Weighted clusters for the transverse-field Ising model on a five-coordinated hexagonal net, J = (−0.3, 1, 1), h = 0.6

Spins 1/2 with Pauli matrices X, Y, Z sit on an infinite five-coordinated hexagonal net. Its 3D cell has six sites (A1 to A6), and A2(1,1,0) is A2 shifted by (1,1,0) cells. Each cell's 15 bonds form three symmetry classes:
class 1, J₁ = −0.3: A1–A2(1,1,0), A1–A5(0,−1,0), A2–A6(1,0,−1), A3–A4(−1,−1,0), A3–A6(0,1,0), A4–A5(−1,0,−1) (making chains)
class 2, J₂ = 1: A1–A2, A1–A5, A2–A6(0,0,−1), A3–A4, A3–A6, A4–A5(0,0,−1) (making chains)
class 3, J₃ = 1: A1–A3, A2–A4, A5–A6 (making dimers)
H = Σ J ZᵢZⱼ − h Σ Xᵢ counts each bond once, with h = 0.6. Bound the ground-state energy per site, e.

Bounds are rounded outwards (lower ones down, upper ones up), and a tiny safety margin can shift even round values. Gaps and percentages come from the printed numbers.

Let z₁, z₂, z₃ be the means of ⟨ZZ⟩ over each class and x that of ⟨X⟩ over the sites. Then e = −0.3 z₁ + z₂ + 0.5 z₃ − 0.6 x. A site's X term anticommutes with its half of its bonds, of norm 1.8. Their squares add, so e ≥ −√(0.6² + 1.8²) ≥ −1.8974.

Any state bounds e from above. These repeat a unit along the given cell vectors, perhaps with commuting or disjoint gates on top, so that interval arithmetic can evaluate them on the infinite lattice.
optimized unit | repeated by | e ≤
18 unentangled spins | (2,1,0) (1,2,0) (0,0,1) | −1.6581
twelve spins with 30 commuting gates exp(−iθSᶻSᶻ), one a bond, in local axes | (1,2,0) (1,0,0) (0,0,1) | −1.6568
two 12-site clusters | (2,2,0) (1,0,1) (1,0,−1) | −1.6568
two 12-site clusters joined by two 4-site gates | (1,2,1) (1,2,−1) (1,0,0) | −1.6568

For Anderson's cluster bound, spread one cell's total couplings, −1.8 for z₁, 6 for z₂, 3 for z₃ and −3.6 for x, over the matching terms in a cluster, to make an operator W. Averaged over its symmetry copies, ⟨W⟩ = 6e in the ground state, so e ≥ λ/6 for its lowest eigenvalue λ. The weights can be tuned, and other terms added with weights that cancel over equivalent places, since neither changes that average. These are five of 38 clusters tried with tuned weights, each the best trade-off of bound and simplicity in its size range, except III, picked as a weaker contrast:
I, a hexagon with two of its 18 neighbours: A1, A2, A6(1,0,−1), A2(1,0,0), A1(0,−1,0), A5(0,−1,0), A3, A4
II, a hexagon with four of its 18 neighbours: A1, A2, A6(1,0,−1), A2(1,0,0), A1(0,−1,0), A5(0,−1,0), A3, A4, A3(0,−1,0), A4(1,0,0)
III, a class-3 bond with its eight neighbours: A1, A3, A2, A4, A5, A6, A5(0,−1,0), A6(0,1,0), A2(1,1,0), A4(−1,−1,0)
IV, A1 with four of its five neighbours and six further sites: A1, A2, A5, A5(0,−1,0), A2(1,1,0), A4, A6, A4(0,0,1), A6(0,0,−1), A1(0,1,0), A1(−1,−1,0)
V, a hexagon with six of its 18 neighbours: A1, A2, A6(1,0,−1), A2(1,0,0), A1(0,−1,0), A5(0,−1,0), A3, A4, A3(0,−1,0), A4(1,0,0), A1(1,0,0), A2(0,−1,0)

The table has certified lower bounds on e, with the number of free weights in brackets. The gap is from a row's best bound to the best trial state's energy, relative to that energy's magnitude, 1.6581.
cluster | sites | bonds by class | equal weights | tuned weights | added pair terms | added three-site terms | gap | seconds
I | 8 | 3+4+2 | −1.6993 | −1.6701 (6) | −1.6621 (15) | −1.6620 (29) | 0.24% | 0.3
II | 10 | 3+4+4 | −1.6813 | −1.6646 (8) | −1.6618 (28) | −1.6613 (77) | 0.19% | 4
III | 10 | 4+4+3 | −1.9062 | −1.8502 (3) | −1.8502 (5) | −1.8502 (12) | 12% | 0.6
IV | 11 | 4+4+2 | −1.9007 | −1.8503 (7) | −1.8502 (29) | not run | 12% | 0.9
V | 12 | 3+6+4 | −1.6798 | −1.6616 (10) | −1.6605 (53) | not run | 0.14% | 8
On V, tuned weights close 84% of the gap from −1.6798 and added pair terms 5.1%. The 10 sites of II beat the 11 of IV by 0.1889.

Number the sites of II from 1 to 10. Each row's terms share its weight evenly.
for | terms | equal weight | mean in a ground state of that W | tuned weight
z₁ | 1–6, 2–3 | −1.2 | 0.428 | −1.2
z₁ | 4–5 | −0.6 | 0.210 | −0.6
z₂ | 1–2 | 1.5 | −0.973 | 3.1
z₂ | 3–4, 5–6 | 3 | −0.928 | 3.2
z₂ | 7–8 | 1.5 | −0.973 | −0.3
z₃ | 1–7, 2–8 | 1.5 | −0.972 | 2.3
z₃ | 4–10, 5–9 | 1.5 | −0.854 | 0.7
x | 1, 2 | −0.72 | 0.161 | −1.8
x | 3, 6 | −0.72 | 0.307 | −0.6
x | 4, 5 | −0.72 | 0.257 | −0.8
x | 7, 8 | −0.72 | 0.170 | −0.3
x | 9, 10 | −0.72 | 0.503 | −0.1
Equal weights let x be 0.161 on site 1 but 0.503 on the equivalent site 9. Tuning gives these two terms the weights −0.90 and −0.050, and both means become 0.226 in a mixture of the tuned W's lowest states. With these rounded weights, interval Cholesky factorization proves W ≥ −9.9896, so e ≥ −1.6650. The table's −1.6646 comes from a separate certificate, with the weights tuned to seven decimals.

That optimum still tells apart operators that the lattice makes equivalent. Added terms equalize the set below, the best of up to four tried, using two of the 20 further free weights.
added terms | mean beforehand | weight
Y₁Y₂ | 0.074 | −0.056
Y₃Y₄, Y₅Y₆ | 0.168 | 0.184
Y₇Y₈ | 0.060 | −0.128
The twelve earlier weights are now −1.208, −0.592, 2.575, 4.146, −0.721, 3, 0, −1.656, −0.84, −0.84, −0.264, 0. With this rounding, W ≥ −9.9742, so e ≥ −1.6624, a gain of 0.0026. The table's −1.6618 comes from a separate certificate, with all 28 free weights tuned to seven decimals.

The best lower bound is the table's entry for V with added pair terms, whose certificate isn't printed. So −1.6605 ≤ e ≤ −1.6581.
uncertified mean | optimum of cluster V | best trial state | difference × coefficient in e
z₁ | 0.3361 | 0.3346 | 0.0005
z₂ | −0.9566 | −0.9611 | −0.0045
z₃ | −0.9566 | −0.9611 | −0.0023
x | 0.2079 | 0.1935 | 0.0086
The last column adds up to 0.0023, which differs from cluster V's gap of 0.0024 owing to rounding.

Retuning cluster II, without added terms, at other values of h gives these bounds, beside its uncertified means:
h | e ≥ | z₁ | z₂ | z₃ | x
0 | −1.6001 | 0.33 | −1.00 | −1.00 | 0.00
0.2 | −1.6068 | 0.33 | −1.00 | −1.00 | 0.07
0.4 | −1.6278 | 0.34 | −0.98 | −0.98 | 0.14
0.8 | −1.7187 | 0.35 | −0.91 | −0.91 | 0.32
1 | −1.7908 | 0.36 | −0.85 | −0.85 | 0.41
1.4 | −1.9881 | 0.35 | −0.73 | −0.70 | 0.58
Used as a trial state at another h, the original ground state has energy e + (−x)(h − 0.6), which can't be below that row's bound. Since e ≤ −1.6581, h = 0.8 gives x ≤ (−1.7187 + 1.6581)/(−0.2) ≤ 0.303 and h = 0.4 gives x ≥ (−1.6278 + 1.6581)/0.2 ≥ 0.151.